Delsarte–Yudin bounds for 96 particles on the sphere S²⁰ with the Riesz repulsion 1/r⁶

N = 96 classical particles lie on the unit sphere in ℝ²¹, and r is the chord between two. The energy E sums 1/r⁶ over all 4560 pairs, and E₀ is its minimum.

Bounds are rounded outwards (lower ones down, upper ones up). Gaps come from the printed bounds.

With t = x·y = 1 − r²/2, a pair has f(t) = 1/(2 − 2t)³. The zonal polynomials of S²⁰ are P₁ = t, P₂ = (21t² − 1)/20, P₃ = (23t³ − 3t)/20, P₄ = (575t⁴ − 138t² + 3)/440, … By the addition theorem, each structure factor S_k = 1 + (1/48) Σ_pairs P_k(t) is a sum of squares. For h = Σ c_k P_k,
E = 4608 c₀ − 48 h(1) + Σ_pairs (f − h) + 48 Σ_(k≥1) c_k S_k,
so E₀ ≥ 4608 c₀ − 48 h(1) if h ≤ f and c₁, c₂, … ≥ 0.

Where should h touch f? The uniform moments are ⟨t^j⟩ = 0, 1/21, 0, 1/161, … If S₁ to S_m vanished, a particle's 95 partners would have Σ t^j = 96⟨t^j⟩ − 1 = −1, 25/7, −1, −65/161, … up to j = m. Rule m, the Gauss or Radau quadrature for these sums, puts w partners at each root t of a polynomial. As f's derivatives are nonnegative, its Hermite interpolant there is an h ≤ f. Each has c_k ≥ 0, and proves E₀ ≥ 48 Σ w f. The last column is the rule's own 1 + Σ w P_(m+1)(t), which no real configuration can make negative. All entries are calculated from the unrounded t and w.
m | polynomial | t (w) | f(t) | lower bound | S_(m+1)
1 | 95t + 1 | −0.011 (95) | 0.1211 | 552.3 | −3.7
2 | (t + 1)(329t − 9) | −1 (3.5), 0.027 (91.5) | 0.01563, 0.1358 | 599.2 | −2.9
3 | 259t² + 70t − 9 | −0.365 (21.79), 0.095 (73.21) | 0.04911, 0.1687 | 644.17 | 1.0
At m = 4 the rule needs w = −3.1 at t = −1. Rule 3 has S₅ = 1.3, S₆ = 0.96, S₇ = 0.92, S₈ = 1.0, S₉ = 1.0, and nothing negative up to k = 16, so by duality those degrees add nothing.

For an explicit h of degree 3, round the nodes to −0.35, −0.35, 0.1, 0.1 (doubled where h is tangent). Calculated unrounded and shown to 5 decimals, f's divided differences are
order 0: 0.05081, 0.05081, 0.17147, 0.17147
order 1: 0.1129, 0.26814, 0.57156
order 2: 0.34497, 0.67427
order 3: 0.73176
h = 0.05081 + 0.1129(t + 0.35) + 0.34497(t + 0.35)² + 0.73176(t + 0.35)²(t − 0.1)
= 0.12362 + 0.3928t + 0.78403t² + 0.73176t³
= 0.16095 + 0.48825 P₁ + 0.7467 P₂ + 0.63632 P₃.
Here f − h = (t + 0.35)²(t − 0.1)² f⁽⁴⁾(ξ)/24 ≥ 0, h(1) = 2.0322 and E₀ ≥ 644.1.

The best of 1000 numerical descents has, numerically, 7 kinds of site, with t from −0.459 to 0.176. Its verified energy gives 644.17 ≤ E₀ ≤ 645.51. Random positions average 821.9, so the correlation energy (the amount that the upper bound saves) is 176.4. Relative to the correlation energy, the gap is 53% at degree 1, 26% at 2 and 0.76% at 3.

Of the remaining gap of 1.34, Σ (f − h) supplies 79.8% (all shares are uncertified, and from unrounded values). Here the trial's pairs are assigned to the relaxed optimum's nearest shell in t:
r | partners, relaxed | partners, trial | share of gap
1.345 | 73.2 | 73.85 | 62.1%
1.652 | 21.8 | 21.15 | 17.7%
The S_k supply 20.2%. Forbidding P_k at degree 3 adds the last column to the relative gap. A 0 means zero within the solvers' tolerance.
k | c_k | relaxed S_k | trial S_k | share of gap | loss
1 | 0.484 | 0 | 3.5×10⁻⁶ | under 0.1% | 245%
2 | 0.736 | 0 | 0.00040 | 1.1% | 52%
3 | 0.606 | 0 | 0.0087 | 19.1% | 25%

No slack term can exceed the gap, so a ground state has every r ≥ 0.87 (by interval bounds on the last f − h; the trial's least is 1.284) and S₁ ≤ 1.34/(48c₁) ≤ 0.058, or |Σx| ≤ 2.4.